Weighted clusters for the SU(4) Heisenberg model on a bond-depleted checkerboard lattice, J = (1, 1, 1, 1)

SU(4) spins, each with four colours, sit on an infinite checkerboard lattice with 1/6 of its bonds removed. Its 2D cell has four sites (A, B1, B2, C), and B1(−1,0) is B1 shifted by (−1,0) cells. Each cell's ten bonds form four symmetry classes:
class 1, J₁ = 1: A–B1, A–B1(−1,0), A–B2, A–B2(−1,0) (making one-dimensional strands)
class 2, J₂ = 1: B1–C, B1–C(1,0), B2–C(0,1), B2–C(1,1) (making one-dimensional strands)
class 3, J₃ = 1: B1–B2 (making dimers)
class 4, J₄ = 1: A–A(1,0) (making chains)
H = Σ J Pᵢⱼ counts each bond once. Pᵢⱼ swaps two sites' colours. Bound the ground-state energy per site, e.

Bounds are rounded outwards (lower ones down, upper ones up), and a tiny safety margin can shift even round values. Unless stated otherwise, gaps and percentages come from the printed numbers.

Let p₁, p₂, p₃, p₄ be the means of ⟨P⟩ over each class. Then e = p₁ + p₂ + 0.25 p₃ + 0.25 p₄. The contents of Young diagrams with at most four rows show 4p₂ ≥ −3 on a four-arm star (C, B1, B1(−1,0), B2(0,−1), B2(−1,−1)), 2p₁ + 2p₂ + p₃ ≥ −3 on a five-arm star (B1, A, B2, C, A(1,0), C(1,0)) and 4p₁ + 2p₄ ≥ −3 on a six-arm star (A, B1, B2, A(1,0), A(−1,0), B1(−1,0), B2(−1,0)). Multiplying by 0.125, 0.25 and 0.125 and summing gives e ≥ −1.5000.

Any state bounds e from above. These repeat a unit along the given cell vectors, perhaps with commuting or disjoint gates on top, so that interval arithmetic can evaluate them on the infinite lattice.
optimized unit | repeated by | e ≤
eight unentangled spins | (2,0) (0,1) | 10⁻⁶
one 8-site cluster | (2,0) (1,−1) | −0.8902
one 8-site cluster joined by three 2-site gates | (2,0) (1,−1) | −0.9199

For Anderson's cluster bound, spread one cell's total couplings, 4 for p₁, 4 for p₂, 1 for p₃ and 1 for p₄, over the matching terms in a cluster, to make an operator W. Averaged over its symmetry copies, ⟨W⟩ = 4e in the ground state, so e ≥ λ/4 for its lowest eigenvalue λ. The weights can be tuned, and other terms added with weights that cancel over equivalent places, since neither changes that average. These are four of 20 clusters tried with tuned weights, each the best trade-off of bound and simplicity in its size range, except II, picked as a weaker contrast:
I, a class-1 bond with five of its seven neighbours: A, B1, A(1,0), B2, B1(−1,0), C, C(1,0)
II, B1 with four of its five neighbours and two further sites: B1, C, C(1,0), B2(0,−1), B1(0,−1), A, A(1,0)
III, a class-2 bond with six of its seven neighbours and one further site: B1, C, A, A(1,0), B2, B1(−1,0), B2(0,−1), C(1,0), A(−1,0)
IV, a class-1 bond with its seven neighbours and one further site: A, B1, A(1,0), B2, B1(−1,0), B2(−1,0), A(−1,0), C, C(1,0), B2(0,−1)

The table has certified lower bounds on e, with the number of free weights in brackets. The gap is from a row's best bound to the best trial state's energy, relative to 1.5449, that state's depth below the infinite-temperature energy 0.625.
cluster | sites | bonds by class | equal weights | tuned weights | added pair terms | added three-site terms | gap | seconds
I | 7 | 5+3+1+1 | −1.7065 | −1.5181 (6) | −1.5123 (9) | −1.5084 (19) | 38% | 0.8
II | 7 | 2+4+1+1 | −2.0001 | −2.0001 (1) | none free | −2.0001 (2) | 70% | 0.4
III | 9 | 6+5+1+2 | −1.7122 | −1.4096 (10) | −1.3961 (17) | not run | 31% | 2
IV | 10 | 8+5+2+2 | −1.6590 | −1.3595 (13) | −1.3558 (24) | not run | 28% | 7
On IV, tuned weights close 41% of the gap from −1.6590 and added pair terms 0.50%.

Number the sites of IV from 1 to 10. Each row's terms share its weight evenly.
for | terms | equal weight | mean in a ground state of that W | tuned weight
p₁ | 1–2 | 0.5 | −0.150 | 1.56
p₁ | 1–4 | 0.5 | −0.394 | 0.42
p₁ | 1–5 | 0.5 | −0.602 | 0.75
p₁ | 1–6 | 0.5 | −0.680 | 0.49
p₁ | 2–3 | 0.5 | −0.428 | 0.75
p₁ | 3–4 | 0.5 | −1.000 | 0
p₁ | 5–7 | 0.5 | −0.935 | 0.04
p₁ | 6–7 | 0.5 | −1.000 | −0.01
p₂ | 2–8 | 0.8 | −0.689 | 1.67
p₂ | 2–9 | 0.8 | −0.681 | 1.03
p₂ | 5–8 | 0.8 | −0.302 | 0.82
p₂ | 8–10 | 0.8 | −0.880 | 0.37
p₂ | 9–10 | 0.8 | −0.974 | 0.11
p₃ | 2–4 | 0.5 | −0.428 | 0.89
p₃ | 5–6 | 0.5 | −0.935 | 0.11
p₄ | 1–3 | 0.5 | −0.394 | 0.47
p₄ | 1–7 | 0.5 | −0.680 | 0.53
Equal weights let p₁ be −1.000 on 3–4 but −0.150 on the equivalent 1–2. Tuning gives these two terms the weights 0 and 1.6, and both means become −0.464 in a mixture of the tuned W's lowest states. For the Young diagrams [4,2,2,2], [3,3,2,2], [4,3,2,1], [5,2,2,1], [3,3,3,1], W's lowest levels are −5.4395, −5.4384, −5.2876, −5.2784, −5.2253, and no other sector goes below the least of them. With these rounded weights, interval Cholesky factorization proves W ≥ −5.4395, so e ≥ −1.3599. The table's −1.3595 comes from a separate certificate, with the weights tuned to seven decimals.

That optimum still tells apart operators that the lattice makes equivalent. Added terms equalize the sets (a), (b) and (c) in turn, each the best of up to four tried, using six of the eleven further free weights.
set | added terms | mean just before its turn | weight
(a) | P on 1–9 | 0.286 | 0.1
(a) | P on 3–8 | 0.176 | −0.055
(a) | P on 7–8 | 0.191 | −0.045
(b) | P on 2–7 | 0.290 | 0.032
(b) | P on 3–5 | 0.203 | −0.048
(b) | P on 3–6 | 0.454 | −0.005
(b) | P on 4–7 | 0.420 | 0.021
(c) | P on 1–10 | 0.237 | 0.024
(c) | P on 3–10 | 0.112 | −0.024
The 17 earlier weights are now 1.54, 0.414, 0.773, 0.471, 0.762, 0.008, 0.047, −0.015, 1.713, 1.028, 0.807, 0.335, 0.117, 0.935, 0.065, 0.488, 0.512. With this rounding, W ≥ −5.4286, so e ≥ −1.3572, a gain of 0.0027. With unrounded weights, the three steps bring 48%, 38% and 14% of the gain. The table's −1.3558 comes from a separate certificate, with all 24 free weights tuned to seven decimals.

The best lower bound is the table's entry for IV with added pair terms, whose certificate isn't printed. So −1.3558 ≤ e ≤ −0.9199, which is 0.9199 to 1.3558 below the unentangled state's 0.
uncertified mean | optimum of cluster IV | best trial state | difference × coefficient in e
p₁ | −0.4603 | −0.4263 | 0.0340
p₂ | −0.5815 | −0.2273 | 0.3542
p₃ | −0.7609 | −0.7370 | 0.0060
p₄ | −0.4946 | −0.3287 | 0.0415
The last column adds up to 0.4357, which differs from cluster IV's gap of 0.4359 owing to rounding.

Retuning cluster I, without added terms, at other values of J₄ gives these bounds, beside its uncertified means:
J₄ | e ≥ | p₁ | p₂ | p₃ | p₄
0.25 | −1.3548 | −0.64 | −0.64 | −0.27 | −0.17
0.5 | −1.3980 | −0.51 | −0.59 | −0.72 | −0.91
0.75 | −1.4572 | −0.49 | −0.58 | −0.80 | −0.97
1.25 | −1.5797 | −0.48 | −0.58 | −0.84 | −0.99
1.5 | −1.6416 | −0.48 | −0.58 | −0.85 | −0.99
2 | −1.7658 | −0.48 | −0.58 | −0.86 | −1.00